Ising model on the three-layer bcc(100) film, with J₁, J₂, Y and h

The infinite three-layer bcc(100) film consists of the integer points (x, y, z) with x ≡ y ≡ z mod 2 and z = 0, 2 (type A) or 1 (type B), with metric R² = x² + y² + z². Each site has a spin σ = ±1, and H = Σ J σᵢσⱼ + Σ Y σᵢσⱼσₖσₗ − Σ h σᵢ, counting each pair once, with couplings labelled by symmetry class. Y acts on every image of the tetrahedron (0,0,0), (−1,1,1), (1,1,1), (0,0,2) (4/3 per site).

class | R² | example | pairs per site
1 | 3 | (0,0,0) to (1,1,1), A–B | 8/3
2 | 4 | (0,0,0) to (2,0,0), A–A, Δz = 0 | 4/3

Bound the ground-state energy per site, E₀, for (J₁, J₂, Y, h) = (8, 6, 3, 9), (4, 3, −1, 1) and (20, 21, −3, 34).

With spatial averages M = ⟨σ⟩, C = ⟨σᵢσⱼ⟩ and U = ⟨σᵢσⱼσₖσₗ⟩, the energy per site is E = (8/3)J₁C₁ + (4/3)J₂C₂ + (4/3)YU − (2/3)hM_A − (1/3)hM_B. An inequality that holds in every state of a small cluster can be averaged over all the cluster's symmetry images. That makes it a linear constraint on these moments in any configuration, periodic or not. Below, a, b, c, … are the values on a cluster's sites, in order, and brackets give the classes of their pairs. Each step adds a constraint that the last optimum violates, and minimizes E again. The steps were picked from a wider search, with the final certificate known.

For (8, 6, 3, 9), E = −6M_A − 3M_B + (64/3)C₁ + 8C₂ + 4U. Term by term, E ≥ −127/3 at the moments (M_A, M_B, C₁, C₂, U) = (1, 1, −1, −1, −1).
On the pair a (0,0,0), b (2,0,0) [types AA; in class 2], L₁ = ⟨(1−a)(1−b)⟩ = 1 − 2M_A + C₂ ≥ 0. It was −2 at the last optimum; now linear programming gives E ≥ −109/3 at (0, 1, −1, −1, −1).
On (0,0,0), (1,1,1) [types AB; in class 1], L₂ = ⟨(1−a)(1−b)⟩ = 1 − M_A − M_B + C₁ ≥ 0. It was −1; now E ≥ −100/3 at (0, 0, −1, −1, −1).
On the triangle a (0,0,0), b (2,0,0), c (1,1,1) [types AAB; ac, bc in class 1; ab in 2], ⟨(a+b+c)²⟩ = 3 + 4C₁ + 2C₂ ≥ 1, as the sum is odd, so L₃ = 1 + 2C₁ + C₂ ≥ 0. It was −2; now E ≥ −61/3 at (1, −1, −1, 1, −1).
On the tetrahedron a (0,0,0), b (−1,1,1), c (1,1,1), d (0,0,2) [types ABBA], add these lines, whose means follow the arrows:
  ab + ac + bd + cd → 4C₁
  2abcd → 2U
Over 2⁴ states the least sum is −2, so L₄ = 1 + 2C₁ + U ≥ 0. It was −2; now E ≥ −15 at (0, 1, 0, −1, −1).
The certificate is E + 15 = (3/2)L₁ + 3L₂ + (13/2)L₃ + (8/3)L₄ + (4/3)(1 + U), in which no term is negative. From above, a search of periodic cells suggests σ = −1 only where x + y + z ≡ 0 mod 4 (6-site cell). Per cell 8 of 16 and 8 of 8 pairs are antiparallel, which matches the optimum, so E₀ = −15.
Relative to the ordering energy (a uniformly random configuration’s energy minus this one’s), 15, the gap went 182%, 142%, 122%, 36%, 0, and dropping one constraint reopens it to 20% (L₁), 22% (L₂), 69% (L₃) or 36% (L₄). For general couplings the multipliers are h/6 on L₁, h/3 on L₂, (8J₂ − h)/6 on L₃, (4J₁ − 4J₂)/3 on L₄ and (4J₂ + 4Y − 4J₁)/3 on (1 + U). Varying h alone, the proof holds for 0 ≤ h ≤ 48. Above 48 the structure is beaten by σ = −1 only where x + y + z ≡ 1 mod 4 (6-site cell), with moments (1, 0, 0, 1, −1).

For (4, 3, −1, 1), E = −(2/3)M_A − (1/3)M_B + (32/3)C₁ + 4C₂ − (4/3)U. With L₁ to L₄, E ≥ −25/3 at (1, −1, −1, 1, 1).
The certificate is E + 25/3 = (1/6)L₁ + (1/3)L₂ + (23/6)L₃ + (8/3)(1 + C₁) + (4/3)(1 − U). Take σ = +1 on type A and σ = −1 on type B. Per cell 8 of 8 and 0 of 4 pairs are antiparallel, which matches the optimum, so E₀ = −25/3.
Relative to the ordering energy, 25/3, dropping one constraint reopens the gap to 8.0% (L₂) or 92% (L₃). Dropping just L₁ costs nothing. As M_B = −1 + (1/2)L₁ − L₂ − (1/2)L₃ + 2(1 + C₁), and M_B ≥ −1 always, any configuration within ε of E₀ has −1 ≤ M_B ≤ −1 + 3ε.

For (20, 21, −3, 34), E = −(68/3)M_A − (34/3)M_B + (160/3)C₁ + 28C₂ − 4U. With L₁ to L₄, E ≥ −130/3 at (0, 1, 0, −1, 1).
The certificate is E + 130/3 = (19/3)L₁ + 10L₂ + (65/3)L₃ + (4/3)(1 − M_B) + 4(1 − U). Take σ = −1 only where 2x + 2y + z ≡ 0, 2 mod 8 (6-site cell). Per cell 8 of 16 and 8 of 8 pairs are antiparallel, which matches the optimum, so E₀ = −130/3.
Relative to the ordering energy, 130/3, dropping one constraint reopens the gap to 26% (L₁), 46% (L₂) or 97% (L₃). The simpler choice of σ = +1 on type A and σ = −1 on type B has moments (1, −1, −1, 1, 1), so the certificate's nonzero term is 1 − M_B = 2, and it lies (4/3)·2 = 8/3 above the lower bound.

The searches whose results were kept took 0.7 s.